Ground state of 19 particles with the Coulomb repulsion 1/r on an open cylinder

19 identical classical particles lie on the cylinder ρ = 1, 0 ≤ z ≤ 4 (ρ is the distance from the z axis). Each of the 171 pairs adds v = 1/r, with r the straight-line distance. Enclose the lowest energy E₀ over all configurations.

Bounds are rounded outwards (lower ones down, upper ones up). Gaps come from the printed bounds, and shares of the gap are rounded so that they add up.

The tangent in r² at r = 3.25 gives v ≥ 0.46153 − 0.014566r² (rounded outwards). All points lie in a ball of squared radius 5, so Σ_pairs r² ≤ 1805, and E₀ ≥ 52.6. A regular 19-gon at ρ = 1 has the distances 0.329, 0.649, 0.952, 1.228, 1.471, 1.674, 1.832, 1.939, 1.993. Unrounded, they give v = 3.038, 1.540, 1.051, 0.8141, 0.6796, 0.5973, 0.5460, 0.5158, 0.5017, so E₀ ≤ 176.4.

The best of 600 numerical descents (point group Cs), with its particles grouped by place on the meridian, and with distances and energies from the unrounded positions:
particles | ρ | z | azimuths φ (°) | nearest r | Σv within
6 | 1 | 0 | 0 60 119 179 238 298 | 0.99 to 1 | 10.966
4 | 1 | 1.32 to 1.49 | 54 149 244 329 | 1.36 to 1.48 | 3.825
3 | 1 | 2.74 | 93 205 329 | 1.34 to 1.36 | 1.736
6 | 1 | 4 | 0 58 120 179 240 298 | 0.98 to 0.99 | 10.967
Pairs between rows add 12.592 (1 with 2), 5.891 (1 with 3), 8.505 (1 with 4), 6.601 (2 with 3), 8.263 (2 with 4), 10.157 (3 with 4). The total, verified and rounded up, gives E₀ ≤ 79.51.

Let K(x, x′) = Σ_m K_m(s, s′) cos m(φ − φ′), s being the place on the meridian. If each K_m is a positive semidefinite form in a few functions of s, then Σ_ij K, with i = j included, is a sum of squares. Subtracting it and sharing the one-body terms among the pairs gives E₀ ≥ 171 min [v − 2K(x, x′) + W(x) + W(x′)] with W = −K(x, x)/18. With functions adapted to the trial configuration above, a semidefinite program picks K at sampled positions, and the minimum is then bounded rigorously on small cells that cover all positions. Its dual, the relaxed optimum, is a pair distribution that no configuration need have. The table gives its (uncertified) particle count and mean z in zones cut midway between the rows above. Gaps are relative to 19a|v′(a)| = 19.3, with a = 0.987 the median nearest distance.
functions for m = 0, 1, … | relaxed optimum | lower bound | gap | seconds
5 3 | 7.57 at ≈0, 1.99 at 1.55, 1.84 at 2.5, 7.6 at 4 | 72.93 | 34% | 6.9
6 4 3 1 | 7.1 at ≈0, 2.32 at 1.48, 2.4 at 2.49, 7.18 at 4 | 76.29 | 17% | 7.3
8 6 6 4 3 | 6.59 at ≈0, 3.02 at 1.52, 2.78 at 2.51, 6.61 at 4 | 78.86 | 3.4% | 7.3
10 9 8 8 7 5 3 | 6.3 at ≈0, 3.2 at 1.41, 3.2 at 2.59, 6.3 at 4 | 79.35 | 0.83% | 13
13 12 11 11 10 9 7 6 3 | 6.31 at ≈0, 3.19 at 1.41, 3.19 at 2.59, 6.31 at 4 | 79.35 | 0.83% | 17

A harmonic costs nothing on a thin ring where its own sum vanishes. On the trial's first row of 6, the unrounded angles give Σ_ij cos m(φ − φ′) = 0.002, 0.003, 2×10⁻⁵, 0.01, 0.05, 35.79, 0.11, 0.05 for m = 1 to 8. Of the best kernel's gap of 0.16 (with shares from unrounded values), 49% is the trial's Σ_ij K, led by m = 0 (38%) and m = 3 (5%). Passing from sampled positions to whole cells loses 5%, and the rest is pairs above the minimum.

The number n of particles with 0.625 < z < 3.375 is 7 in the trial and 6.38 in the best kernel's relaxed optimum. Once n is fixed, pairs with two, one or no particles there can have separate minima. For n = 7 a new kernel gives 21 × 0.4888 + 84 × 0.46269 + 66 × 0.45889 ≥ 79.41. One more kernel is made for n = 0 to 6 together and one for n = 8 to 19 together (42 s in all), and each n takes the best bound from any kernel, the earlier ones included:
n | E, at least
0 to 4 | 79.73
5 | 79.56
6 | 79.38
7 | 79.41
8 | 79.80
9 | 80.32
10 to 19 | 80.80
Bounds above 79.51 rule out all but n = 6 and 7 for a ground state. In all, 79.38 ≤ E₀ ≤ 79.51, a gap of 0.67% against the tangent's 139%.